Casimir inequalities for a spin-(½, 1, 3/2, 3/2) Heisenberg branched chain with four sites and one pendant spin per cell

Each cell n ∈ ℤ has spins aₙ, bₙ, cₙ and dₙ of lengths ½, 1, 3/2 and 3/2 (ħ = 1), and

H = Σₙ [aₙ·bₙ + aₙ·cₙ + cₙ·aₙ₊₁ + bₙ·dₙ].

Bound the ground-state energy per cell, e, in exact rationals by adding angular momenta.

Bounds and percentage ranges are rounded outwards (lower ends down, upper ends up), but a fraction's decimal after ≈ is rounded to the nearest. The gap and percentages come from the printed bounds.

Averaged over n, let x = ⟨aₙ·bₙ⟩, y = ⟨aₙ·cₙ + cₙ·aₙ₊₁⟩/2 and z = ⟨bₙ·dₙ⟩, so that e = x + 2y + z. A block here is two groups of spins, with one coupling inside each and one between them. The pairs in a group of total length A add up to [A(A + 1) − Σs(s + 1)]/2, and groups of lengths A ≥ B have a scalar product in [−B(A + 1), AB]. A block's lowest level, averaged over its images under the lattice's symmetries, is a linear inequality on the means, and a linear program combines these.

Single bonds give x ≥ −1, y ≥ −5/4 and z ≥ −5/2, so e ≥ −1 − 5/2 − 5/2 = −6.

Blocks of three spins:
- b₁·(a₁ + d₁) ≥ −1×(2 + 1), so x + z ≥ −3 (the last optimum had −7/2).
- a₂·(c₁ + c₂) ≥ −½×(3 + 1), so y ≥ −1 (was −5/4).
Then e = (x + z) + 2y ≥ −3 − 2 = −5. An optimal point is x = −1/2, y = −1, z = −5/2. Such blocks of four, five or six gain nothing in x, y and z alone.

All two-group blocks of up to six among seven consecutive spins (ordered a₁, b₁, c₁, d₁, a₂, …), with 18 unknowns, stay at −5.

From above, take products of blocks in which two groups at full length are coupled to their least total spin. The projection theorem gives the moments, and a bond between blocks has their product. Periods of 1 and 2 cells were searched.
- Single spins, repeated every cell: point a₁, d₁ up and b₁, c₁ down. Then x = −1/2, y = −3/4 and z = −3/2, so e ≤ −7/2 = −3.5.
- Pairs, repeated every cell: couple d₁ with b₁ to total spin ½, pointing up, so that ⟨b₁·d₁⟩ = −5/2, ⟨dᶻ₁⟩ = 5/6 and ⟨bᶻ₁⟩ = −1/3; point a₁ up and c₁ down. Then x = −1/6, y = −3/4 and z = −5/2, so e ≤ −25/6 ≈ −4.1667.
- Up to five spins, repeated every two cells: couple d₁ with b₁ to total spin ½, pointing up, so that ⟨b₁·d₁⟩ = −5/2, ⟨dᶻ₁⟩ = 5/6 and ⟨bᶻ₁⟩ = −1/3; likewise d₂ with b₂, pointing up; couple c₁ + c₂ (spin 3) with a₂ to total spin 5/2, pointing down, so that, for example, ⟨c₁·a₂⟩ = −1, ⟨cᶻ₁⟩ = −10/7 and ⟨aᶻ₂⟩ = 5/14; point a₁ up. Then x = (−1/6 − 5/42)/2 = −1/7, y = (−2×5/7 − 2×1)/4 = −6/7 and z = −5/2, so e ≤ −61/14 ≈ −4.3571.

Numerically, locally translation-invariant density matrices on 7 spins certify e ≥ −4.811 (1 s for the best cluster tried), and a matrix-product state of bond dimension 32 certifies e ≤ −4.762 (2 s). The gap between the rational bounds −5 and −61/14 is 0.64286, about 13% of |e| ≈ 4.762. By the numerical bounds, the rational lower bound's own error is 29 to 38% of that gap.

The matrix-product state has x = −0.441, y = −0.945 and z = −2.432 (uncertified). Its excess over −5 is the sum of each inequality's slack times its multiplier:

inequality | slack | multiplier | product
x + z ≥ −3 | 0.127 | 1 | 0.127
y ≥ −1 | 0.055 | 2 | 0.110

These products, from the rounded means, add up to 0.237.